²⁶Ne in Elliott's model with spin–orbit coupling and pairing: Casimir bounds

²⁶Ne is modelled as two protons and eight neutrons in the sd shell, a finite basis of six oscillator orbitals, outside ¹⁶O. In MeV,
H = −0.05 Q·Q − 2 Σl·s − 0.2 P,
where Q = Σ √(16π/5) r²Y₂ is Elliott's quadrupole operator within the shell (oscillator length 1), Σl·s is the spin–orbit coupling, and P is isovector pairing, which has the eigenvalue 6 on one fully coherent L = S = 0 pair. Bound the ground-state energy E.

Bounds are rounded outwards (lower ones down, upper ones up). Gaps come from the printed numbers.

E is at least the sum of the terms' separate minima, which group theory bounds. Q·Q = 4C − 3L(L + 1) ≤ 4C, with the SU(3) Casimir C = λ² + μ² + λμ + 3λ + 3μ. The orbital symmetry is a Young diagram of 10 boxes, with at most four columns (for the four spin–isospin states), the first two holding at least 8. Its greatest C comes from giving its rows to orbitals (n_z, n_x, n_y) in an extreme order, with λ = Σ(n_z − n_x) and μ = Σ(n_x − n_y). For [4 2 2 2],
4·(2,0,0) + 2·(1,1,0) + 2·(1,0,1) + 2·(0,2,0) = (12, 6, 2), so (λ, μ) = (6, 4) and C = 106.
The best eight of the ten diagrams are:
diagram | quanta | (λ, μ) | C | −0.2 C
[4 2 2 2] | (12, 6, 2) | (6, 4) | 106 | −21.2
[4 2 2 1 1] | 4·(2,0,0) + 2·(1,1,0) + 2·(1,0,1) + (0,2,0) + (0,1,1) = (12, 5, 3) | (7, 2) | 94 | −18.8
[3 3 2 2] | 3·(2,0,0) + 3·(1,1,0) + 2·(1,0,1) + 2·(0,2,0) = (11, 7, 2) | (4, 5) | 88 | −17.6
[3 3 2 1 1] | 3·(2,0,0) + 3·(1,1,0) + 2·(0,2,0) + (1,0,1) + (0,1,1) = (10, 8, 2) | (2, 6) | 76 | −15.2
[4 2 1 1 1 1] | 4·(2,0,0) + 2·(1,1,0) + (1,0,1) + (0,2,0) + (0,1,1) + (0,0,2) = (11, 5, 4) | (6, 1) | 64 | −12.8
[3 2 2 2 1] | 3·(2,0,0) + 2·(1,1,0) + 2·(1,0,1) + 2·(0,2,0) + (0,1,1) = (10, 7, 3) | (3, 4) | 58 | −11.6
[3 3 1 1 1 1] | 3·(2,0,0) + 3·(1,1,0) + (1,0,1) + (0,2,0) + (0,1,1) + (0,0,2) = (10, 6, 4) | (4, 2) | 46 | −9.2
[3 2 2 1 1 1] | 3·(2,0,0) + 2·(1,1,0) + 2·(1,0,1) + (0,2,0) + (0,1,1) + (0,0,2) = (10, 5, 5) | (5, 0) | 40 | −8

Next, l·s is 1 in d5/2, 0 in s1/2 and −3/2 in d3/2. Filling in that order with protons and with neutrons, Σl·s ≤ [2·1] + [6·1 + 2·0] = 8. The SO(5) quasi-spin Casimir gives P = (10 − v)(20 − v)/8 + [t(t + 1) − T(T + 1)]/2, when v nucleons of isospin t are unpaired. For T ≥ 3, its greatest values are 19 at (v, t, T) = (0, 0, 3), 13 at (2, 1, 3), 10 at (0, 0, 5), 9 at (2, 1, 4) and 9 at (4, 2, 3). Together, E ≥ −21.2 − 2·8 − 0.2·19 = −41 MeV.

The density-matrix conditions DQG (⟨O†O⟩ ≥ 0 for O quadratic in the nucleon operators) and T1, T2 (⟨O†O + OO†⟩ ≥ 0 for cubic O), averaged over isospin with ⟨T²⟩ ≥ 12, treat the terms together. The caps Q·Q ≤ 424, Σl·s ≤ 8 and P ≤ 19 can be added to them. Gaps to the best upper bound are shares of the quadrupole energy's cap, 21.2 MeV, and the relaxations' means are uncertified.
method | bound | gap | ⟨Q·Q⟩ | ⟨Σl·s⟩ | ⟨P⟩ | time
separate minima | ≥ −41.00 | 59% | – | – | – | –
DQG | ≥ −40.77 | 58% | 630.06 | 2.96 | 16.68 | 80 ms
DQG, caps | ≥ −35.47 | 33% | 424.00 | 5.67 | 14.65 | 80 ms
DQG, T1, T2 | ≥ −32.01 | 17% | 415.45 | 4.46 | 11.53 | 0.7 s
DQG, T1, T2, caps | ≥ −32.01 | 17% | 415.45 | 4.46 | 11.53 | 0.7 s
Hartree–Fock | ≤ −25.28 | – | 267.86 | 5.35 | 5.99 | 0.1 s
diagonalization | ≤ −28.51 | – | 333.18 | 4.88 | 10.49 | 0.2 s

The DQG optimum exceeds Q·Q's cap by 206.06. Adding one cap alone raises its bound to −35.47 for Q·Q, and the others change nothing to these digits. With T1 and T2, the caps add nothing to these digits. In the best trial state, the terms fall short of their caps by 0.05·(424 − 333.18) ≈ 4.54 MeV (Q·Q), 2·(8 − 4.88) ≈ 6.24 MeV (Σl·s) and 0.2·(19 − 10.49) ≈ 1.70 MeV (P). In all, −32.01 ≤ E ≤ −28.51 MeV, with the lower bound from the row for DQG, T1 and T2, whose own certificate isn't printed. Since no other term can pass its cap, the ground state has ⟨Q·Q⟩ ≥ (28.51 − 2·8 − 0.2·19)/0.05 ≥ 174.